Gap of the spin-5/2 XXZ ferromagnet with kinks

An infinite spin-5/2 chain has H = Σhᵢ, with h = 25/4 − SᶻSᶻ′ − (8/17)(SˣSˣ′ + SʸSʸ′) + (75/34)(Sᶻ − Sᶻ′), where the prime marks the right site. Bound Δ, the infimum of the positive spectrum above the two polarized states and the kinks from down on the left to up on the right.

All bounds are rounded outwards (lower ones down, upper ones up). The percentage width comes from the printed bounds, as does the percentage after “at least”, which is rounded down.

Count Sᶻ + 5/2 particles on each site. A diagonal similarity turns −H into a Markov generator. A particle hops from a site with a to a neighbour with b at rate u(a)v(b) times 16/17 to the right and 1/17 to the left, where u(1…5) = 1, 2, 3, 4, 5 and v(0…4) = 5, 4, 3, 2, 1. By occupations, minus the generator has these nonzero blocks on one bond:
01 10 (and 1 more with this spectrum): [[5,−5], [−80,80]]/17, eigenvalues 0, 5
02 11 20 (and 1 more with this spectrum): [[10,−10,0], [−64,68,−4], [0,−160,160]]/17, characteristic polynomial x(289x² − 4046x + 11880), eigenvalues 0, 4.19, 9.81
03 12 21 30 (and 1 more with this spectrum): [[15,−15,0,0], [−48,56,−8,0], [0,−128,131,−3], [0,0,−240,240]]/17, eigenvalues 0, 3.41, 8.09, 14.5
04 13 22 31 40 (and 1 more with this spectrum): [[20,−20,0,0,0], [−32,44,−12,0,0], [0,−96,102,−6,0], [0,0,−192,194,−2], [0,0,0,−320,320]]/17, eigenvalues 0, 2.67, 6.37, 11.8, 19.1
05 14 23 32 41 50: [[25,−25,0,0,0,0], [−16,32,−16,0,0,0], [0,−64,73,−9,0,0], [0,0,−144,148,−4,0], [0,0,0,−256,257,−1], [0,0,0,0,−400,400]]/17, eigenvalues 0, 2.04, 4.63, 9.14, 15.5, …
The largest eigenvalue of any block is at most 237/10. The slowest blocks on two bonds are
001 010 100 (and 1 more with this spectrum): [[5,−5,0], [−80,85,−5], [0,−80,80]]/17, eigenvalues 0, 65/17, 105/17
002 011 020 101 110 200 (and 1 more with this spectrum): [[10,−10,0,0,0,0], [−64,73,−4,−5,0,0], [0,−160,170,0,−10,0], [0,−80,0,85,−5,0], [0,0,−64,−80,148,−4], [0,0,0,0,−160,160]]/17, eigenvalues 0, 3.44, 5.67, 7.38, 9.85, …
3 particles (and 1 more with this spectrum): eigenvalues 0, 2.95, 5.24, 6.63, 8.91, …
4 particles (and 1 more with this spectrum): eigenvalues 0, 2.41, 4.75, 5.79, 7.81, …
5 particles (and 1 more with this spectrum): eigenvalues 0, 1.91, 3.90, 5.05, 6.71, …
6 particles (and 1 more with this spectrum): eigenvalues 0, 2.40, 4.30, 5.50, 6.83, …
7 particles (and 1 more with this spectrum): eigenvalues 0, 2.81, 4.15, 5.74, 7.31, …

Upper bounds. A lone particle or hole has the band w(1 − (8/17)cos k), with w = 5, so Δ ≤ 45/17. A kink's sector has exactly one zero mode, so by min–max the second level of any truncation is at least Δ. The configurations …0055…, …001455…, …0010455…, …002355…, …0015455… give [[25,−25,0,0,0], [−16,42,−5,−16,−5], [0,−80,110,0,0], [0,−64,0,93,0], [0,−80,0,0,110]]/17, whose lowest level is about 0.232 and whose second is at most 2.32. A droplet, a few particles in the empty chain or holes in the full one, has no zero mode, so its first level counts. It is taken up to translation, at k = 0. Keeping more and more configurations, and leaving out sectors that repeat a last bound:
sector of | configurations kept | Δ ≤ | seconds, including any abandoned larger truncations
…0055… | 5, 23, 240 | 2.32, 1.86, 1.7488 | 0.4
…00155… | 7, 30, 294 | 2.95, 2.25, 2.09 | 0.6
…00255… | 8, 34, 325 | 3.62, 2.59, 2.34 | 0.4
…00200… | 3, 5, 9, 15, 31 | 5.68, 5.32, 5.23, 5.21, 5.21 | 0.03
…00300… | 6, 15, 45, 120, 496 | 8.52, 7.80, 7.64, 7.62, 7.62 | 0.8
…00400… | 7, 22, 95, 372 | 12.6, 10.5, 9.89, 9.85 | 0.9
…00500… | 8, 30, 175 | 15.9, 12.8, 12.0 | 1
…005100… | 12, 51, 331 | 18.0, 14.7, 13.8 | 0.9

Lower bounds. Let εₘ be the least nonzero level of m consecutive terms with open ends. Terms more than 1 apart commute, so their products are ≥ 0, and ‖h‖ ≤ 23.7. Squaring the block and adding its translates, as Knabe did, then gives Δ ≥ (mεₘ − 23.7)/(m − 1), which no length below makes positive. More flexibly, a semidefinite program makes Σᵢⱼhᵢhⱼ/(m − |i − j|) − γΣhᵢ/m + Y⊗1 − 1⊗Y ≥ 0 on the block, where Y acts on the excited states of m − 1 terms, within each class of strings that they connect. Over all translates Y cancels and only distant products are missing, so H² ≥ γH and Δ ≥ γ.
m | largest matrix | εₘ ≥ | particles in it | unknowns in Y | γ | seconds
2 | 27 | 1.910 | 5 | 55 | 1.7411 | 0.2
3 | 146 | 1.794 | 10 | 2058 | 1.7474 | 6

What mattered at m = 2. Each version of that inequality is limited by a worst block state (uncertified), whose products at distance 0, 1, … add up to about the best γ, in units of its energy.
version | % of its energy in the leading parts of h, by particles n on the bond | products by distance | γ
Y = 0 | n = 5: 83, n = 1: 4, n = 9: 4, n = 2: 3, the rest: 6 | 2.478, −0.944 | 1.53
full | n = 5: 82, n = 1: 5, n = 9: 5, n = 2: 2, the rest: 6 | 2.442, −0.701 | 1.7411

So 1.7474 ≤ Δ ≤ 1.7488, a width of 0.080% of the upper bound. The sector of …0055… therefore has a level at least 33% below the lone particle's and hole's bands.